Two strictly correlated electrons in a harmonic dot

In the continuous plane, two electrons have the angle-averaged density ρ of oscillator orbitals of unit length. By radial nodes and angular momentum, the occupations are 3/2 in (0, 0) and 1/2 in (0, 1). Pairs at distance d repel with w = exp(−d/2)/d. V is the least mean repulsion of any plan, a joint distribution of the two positions with density ρ.

Bounds on the repulsion are rounded outwards (lower ones down, upper ones up). Gaps come from the printed numbers.

The distance is at most r₁ + r₂, with equality on opposite sides of the centre. Its mean is therefore at most ∫rρ ≈ 1.5·0.8862 + 0.5·1.329 ≈ 1.994, and as w is falling and convex, V ≥ w(∫rρ) ≥ 0.185. Convexity also makes it best to match small radii with large ones, since swapping partners brings two distances closer together whenever one pair has both larger radii. With N(r) the mean number within r, the optimal plan has N(r₁) = t and N(r₂) = 2 − t, for t uniform in (0, 1). The two radii meet at r = 0.946.

To bound its energy, cut t into K equal slices. Since w is convex, a pair's mean repulsion in a slice is at least w at its mean distance (Jensen), and at most the chord of w there, drawn across all distances that the positions' ranges allow (w at the least, if they are unbounded). For K = 5, with the chords from unrounded radii:
t | inner radius | outer radius | mean distance | repulsion ≥ | ≤
0 to 0.2 | 0 to 0.374 | 1.68 to ∞ | 0.247 + 1.98 | 0.147 | 0.256
0.2 to 0.4 | 0.374 to 0.542 | 1.42 to 1.68 | 0.462 + 1.54 | 0.183 | 0.189
0.4 to 0.6 | 0.542 to 0.683 | 1.24 to 1.42 | 0.6142 + 1.324 | 0.195 | 0.200
0.6 to 0.8 | 0.683 to 0.815 | 1.08 to 1.24 | 0.750 + 1.16 | 0.201 | 0.205
0.8 to 1 | 0.815 to 0.946 | 0.946 to 1.08 | 0.8804 + 1.014 | 0.204 | 0.208

Averaging over the slices, with the last upper bound standing for V in gap/V:
K | V ≥ | V ≤ | gap/V | time
1 | 0.185 | 0.659 | 253% | <0.01 s
2 | 0.185 | 0.305 | 64% | <0.01 s
5 | 0.1860 | 0.2116 | 14% | 0.01 s
20 | 0.18702 | 0.18974 | 1.5% | 0.03 s
100 | 0.187101 | 0.187359 | 0.14% | 0.1 s
500 | 0.1871120 | 0.1871411 | 0.016% | 0.6 s

The dual certificate is the Kantorovich potential u, with u′(r) = w′(r + f), where f is the partner's radius, and u(∞) = 0. Then u(r₁) + u(r₂) − w(d) is greatest on the plan, where it equals 0.525, so V = ∫ρu − 0.525. Uncertified values:
r | N(r) | f | w(r + f) | u(r) | u(f)
0.082 | 0.010 | 2.50 | 0.107 | 0.519 | 0.113
0.18 | 0.048 | 2.12 | 0.138 | 0.508 | 0.155
0.32 | 0.148 | 1.785 | 0.166 | 0.488 | 0.203
0.46 | 0.296 | 1.54 | 0.184 | 0.464 | 0.245
0.58 | 0.451 | 1.369 | 0.194 | 0.441 | 0.278
0.68 | 0.595 | 1.24 | 0.199 | 0.421 | 0.304
0.78 | 0.746 | 1.123 | 0.203 | 0.400 | 0.328
0.88 | 0.900 | 1.014 | 0.205 | 0.379 | 0.351
0.98 | 1.051 | 0.913 | 0.205 | 0.358 | 0.372
1.2 | 1.356 | 0.713 | 0.201 | 0.312 | 0.414
1.4 | 1.580 | 0.557 | 0.192 | 0.272 | 0.445
1.8 | 1.858 | 0.312 | 0.165 | 0.201 | 0.489